A two-dimensional donor in a disc with a magnetic field: local-energy bounds

In effective atomic units, H = ½(−i∇ + A)² − 1/r acts in the 2D continuum region r < 4, with ψ = 0 at r = 4. The vector potential A_φ = 0.05r describes a uniform field B = 0.1. States go as e^(imφ). Bound E, the lowest level with m = −3, from both sides. Levels are counted within that sector.

Bounds, including intermediate ones, are rounded outwards (lower ones down, upper ones up). Gaps and shortfalls come from the printed numbers.

Here ½(m/r + A_φ)² = 4.5/r² − 0.15 + 0.00125r². The terms −0.15 + 0.00125r² are at least −0.15. Removing the wall at r = 4 lowers every level, to the Coulomb level n = 3 + 1/2 = 7/2, so E ≥ −1²/(2·3.5²) − 0.15 ≥ −0.1909. A share 0.18 of the kinetic energy holds −1/r above its level n = 7/2, −(2/49)/0.18. The other 0.82 sees the empty cavity, whose lowest level exceeds 1.272, so E ≥ 0.82·1.272 − (2/49)/0.18 − 0.15 ≥ 0.6662. The tangent 1/r ≤ (11/8)/r² + 2/11 turns the empty cavity's Bessel order 3 into 5/2. That function's first positive zero exceeds 5.763, so E ≥ 5.763²/32 − 2/11 − 0.15 ≥ 0.7060.

Put r = 4x and write the radial function as r³ f(x). On 0 < x < 1,
  Hf = [−25x f″ − 175f′ − (200 + 120x − 16x³)f]/(800x).
The boundary condition is f(1) = 0. If f > 0 inside, E lies between the extremes of the local energy e = Hf/f (Barta). For e to stay finite, f needs f′(0) = −(8/7)f(0) (the cusp) and f″(1) = −7f′(1).

For f = a₀ + a₁x + a₂x² + a₃x³ that means 8a₀ + 7a₁ = 0, a₀ + a₁ + a₂ + a₃ = 0 and 7a₁ + 16a₂ + 27a₃ = 0, so f = 77 − 88x − 29x² + 40x³ = (1 − x)(77 − 11x − 40x²). Then e = (2495 + 1165x + 754x² − 22x³ − 80x⁴)/(7700 − 1100x − 4000x²), which is least at x = 0 and greatest at x = 1, so 499/1540 ≤ E ≤ 539/325.

Degree 4 allows:
  f = (1 − x)(28 − 4x − 37x² + 19x³) = 28 − 32x − 33x² + 56x³ − 19x⁴,
  f′ = −32 − 66x + 168x² − 76x³,
  f″ = −66 + 336x − 228x²,
  800x·Hf = 16240x − 27360x² + 12208x³ − 3432x⁴ + 1752x⁵ + 896x⁶ − 304x⁷,
  e = (2030 − 1390x + 136x² − 293x³ − 74x⁴ + 38x⁵)/(2800 − 400x − 3700x² + 1900x³).
Expand both polynomials in x^j(1 − x)^(5 − j):
j | numerator | denominator | ratio
0 | 2030 | 2800 | 0.725
1 | 8760 | 13600 | 0.644
2 | 14876 | 22700 | 0.655
3 | 12075 | 16400 | 0.736
4 | 4338 | 5100 | 0.851
5 | 447 | 600 | 0.745
The denominators are positive, so f has no other zero and e is a weighted mean of the ratios. Rows 1 and 4 prove 0.644 ≤ E ≤ 0.851. Subdivision sharpens that to 0.674 ≤ E ≤ 0.785, with e least near x = 0.29.

Degree 9 does better:
  f = (1 − x)(581 − 83x − 778x² + 126x³ + 428x⁴ − 22x⁵ − 245x⁶ + 126x⁷ − 19x⁸) = 581 − 664x − 695x² + 904x³ + 302x⁴ − 450x⁵ − 223x⁶ + 371x⁷ − 145x⁸ + 19x⁹,
  f′ = −664 − 1390x + 2712x² + 1208x³ − 2250x⁴ − 1338x⁵ + 2597x⁶ − 1160x⁷ + 171x⁸,
  f″ = −1390 + 5424x + 3624x² − 9000x³ − 6690x⁴ + 15582x⁵ − 8120x⁶ + 1368x⁷,
  800x·Hf = 341080x − 391520x² − 390104x³ + 439246x⁴ + 444040x⁵ − 730961x⁶ + 363392x⁷ − 86845x⁸ + 10032x⁹ + 3656x¹⁰ − 2320x¹¹ + 304x¹²,
  e = (341080 − 50440x − 440544x² − 1298x³ + 442742x⁴ − 288219x⁵ + 75173x⁶ − 11672x⁷ − 1640x⁸ + 2016x⁹ − 304x¹⁰)/(464800 − 66400x − 622400x² + 100800x³ + 342400x⁴ − 17600x⁵ − 196000x⁶ + 100800x⁷ − 15200x⁸).
Expand both polynomials in x^j(1 − x)^(10 − j):
j | numerator | denominator | ratio
0 | 341080 | 464800 | 0.733821
1 | 3360360 | 4581600 | 0.733447
2 | 14454096 | 19696000 | 0.733859
3 | 35588110 | 48507200 | 0.733667
4 | 55488264 | 75651200 | 0.733475
5 | 57267231 | 78062400 | 0.733608
6 | 39663058 | 54053600 | 0.733773
7 | 18238416 | 24860800 | 0.733621
8 | 5343592 | 7286400 | 0.733365
9 | 903171 | 1231200 | 0.733570
10 | 66894 | 91200 | 0.733487
Rows 8 and 2, rounded outwards, prove 0.733365 ≤ E ≤ 0.733860. Subdivision sharpens that to 0.733486 ≤ E ≤ 0.733821, with e least at x = 1.

The next level in the sector is Δ ≈ 1.61 higher. Polynomials fitted to flatten e about a numerical solution's energy, checked exactly, give:
degree | lower | upper | gap/Δ | seconds
5 | 0.695 | 0.772 | 0.048 | 0.009
7 | 0.7324 | 0.7347 | 0.0014 | 0.01
9 | 0.733577 | 0.733611 | 2.1e-5 | 0.02
11 | 0.73359403 | 0.73359440 | 2.3e-7 | 0.02

At E ≈ 0.7336 the eigenfunction's series begins 1 − 1.14x − 1.20x² + 1.55x³ + 0.551x⁴ − 0.891x⁵, and f/581 begins 1 − 1.14x − 1.20x² + 1.56x³ + 0.520x⁴ − 0.775x⁵. The printed f of degree 9 has ⟨r⟩ ≈ 2.610, against 2.610 for the eigenfunction (both uncertified). Its bounds are 2.1e-4 Δ apart, while its mean energy agrees with E to 1e-8 Δ. The comparison bounds fall short of the best upper bound by 0.57 Δ (free atom), 0.042 Δ (shared kinetic energy) and 0.017 Δ (inverse-square tangent).

The sector's lowest level of H + g/r is concave in g, with slope ⟨1/r⟩. Local-energy bounds put it above 0.77390 at g = 0.1, above 0.69315 at g = −0.1 and below 0.73360 at g = 0. The two chords give 0.4030 ≤ ⟨1/r⟩ ≤ 0.4045.